A particle in an octomino

· A · · ·
· B · C ·
D E F G H

A to H are unit squares. Bound the lowest eigenvalue λ of the continuum −∇² in the lettered region, with ψ = 0 on its walls. Which shared edges matter most to the lower bound?

Bounds are rounded outwards (lower ones down, upper ones up). Gaps, losses and percentages come from the printed bounds.

Enlarging the region lowers λ, so the enclosing 5×3 box gives λ ≥ π²(1/25 + 1/9) ≥ 1.491. Rounding it into a disc of the same area 8 also lowers it (Faber–Krahn), so λ ≥ 2.4048²π/8 ≥ 2.271. Along a wall-to-wall chord of length ℓ, the kinetic energy is at least π²/ℓ² per unit probability. Summed over the axis-parallel chords through a point, 1/ℓ² is 1/25 + 1/9 = 34/225 in E; 1/25 + 1/4 = 29/100 in G; 1/25 + 1 = 26/25 in D, F and H; 1/9 + 1 = 10/9 in A and B; 1/4 + 1 = 5/4 in C. So λ ≥ 34π²/225 ≥ 1.491.

The inscribed 5×1 rectangle DEFGH gives λ ≤ 26π²/25 ≤ 10.27. A better trial state mixes the normalized ground states of three rectangles, each extended by zero: u₁ on DEFGH (5×1, level 10.27), u₂ on ABE (1×3, level 10.97) and u₃ on CG (1×2, level 12.34). Where they overlap, (∫uᵢuⱼ, ∫∇uᵢ·∇uⱼ) is (0.163, 0.244) for u₁u₂; (0.273, 0.785) for u₁u₃. These are rounded to the safe side, and ψ = 10u₁ + 6u₂ + 5u₃ has ∫ψ² ≥ 207.86 and ∫|∇ψ|² ≤ 1838.2, so λ ≤ 8.844.

Hersch's method gives each shared edge its own number p, and adds p∫ψ² over that edge to the energy on one side and −p∫ψ² on the other, which changes nothing in total. Each square then separates into intervals with these Robin coefficients at their ends (∞ at walls), and λ is at least the lowest square's level. The table gives each interval's two coefficients and its ground state, with rounded constants and coordinates measured within the square, and adds up the exact levels, each rounded down.

square | x ends: ground state | y ends: ground state | level ≥
A | (∞, ∞): sin(πx) | (−1.7, ∞): sinh(1.55(1−y)) | 9.86 − 2.42 = 7.44
B | (∞, ∞): sin(πx) | (−1.6, 1.7): sinh(1.60(1−y) + 1.7) | 9.86 − 2.55 = 7.31
C | (∞, ∞): sin(πx) | (−1.7, ∞): sinh(1.55(1−y)) | 9.86 − 2.42 = 7.44
D | (∞, −1.7): sinh(1.55x) | (∞, ∞): sin(πy) | −2.42 + 9.86 = 7.44
E | (1.7, 1.2): cos(1.51x − 0.84) | (∞, 1.6): sin(2.20y) | 2.29 + 4.83 = 7.12
F | (−1.2, −1): cosh(1.64(1−x) − 0.71) | (∞, ∞): sin(πy) | −2.70 + 9.86 = 7.16
G | (1, 1.7): cos(1.46x − 0.60) | (∞, 1.7): sin(2.22y) | 2.13 + 4.94 = 7.07
H | (−1.7, ∞): sinh(1.55(1−x)) | (∞, ∞): sin(πy) | −2.42 + 9.86 = 7.44

Hence λ ≥ 7.07, set by G. Subdividing tightens this. Each row below uses the optimal p on its grid for the lower bound, and Rayleigh–Ritz with piecewise biquadratic functions for the upper one. Graded parts grow as 1:3:5:… from both ends.

parts per side | numbers p | functions | lower | upper | gap/upper | time
1 | 7 | 15 | 7.19 | 8.08 | 11% | 8 ms
2 equal | 46 | 93 | 7.29 | 7.95 | 8.3% | 10 ms
4 equal | 220 | 441 | 7.55 | 7.88 | 4.2% | 30 ms
8 equal | 952 | 1905 | 7.70 | 7.85 | 1.9% | 0.1 s
8 graded | 952 | 1905 | 7.768 | 7.836 | 0.87% | 0.1 s
16 graded | 3952 | 7905 | 7.813 | 7.833 | 0.26% | 0.5 s

The certificate's 7.07 closes 86% of the gap between Faber–Krahn's 2.271 and the upper bound 7.833.

The undivided squares give 7.192 with optimal p. Here one edge at a time is held at p = 0, a plain Neumann cut, and the others are re-optimized.

edge | size of its best p | λ ≥ | loss
C–G | 1.77 | 5.531 | 1.661
B–E | 1.64 | 5.531 | 1.661
D–E | 1.77 | 6.249 | 0.943
E–F | 1.18 | 6.291 | 0.901
G–H | 1.77 | 6.308 | 0.884
F–G | 1.02 | 6.354 | 0.838
A–B | 1.77 | 7.143 | 0.049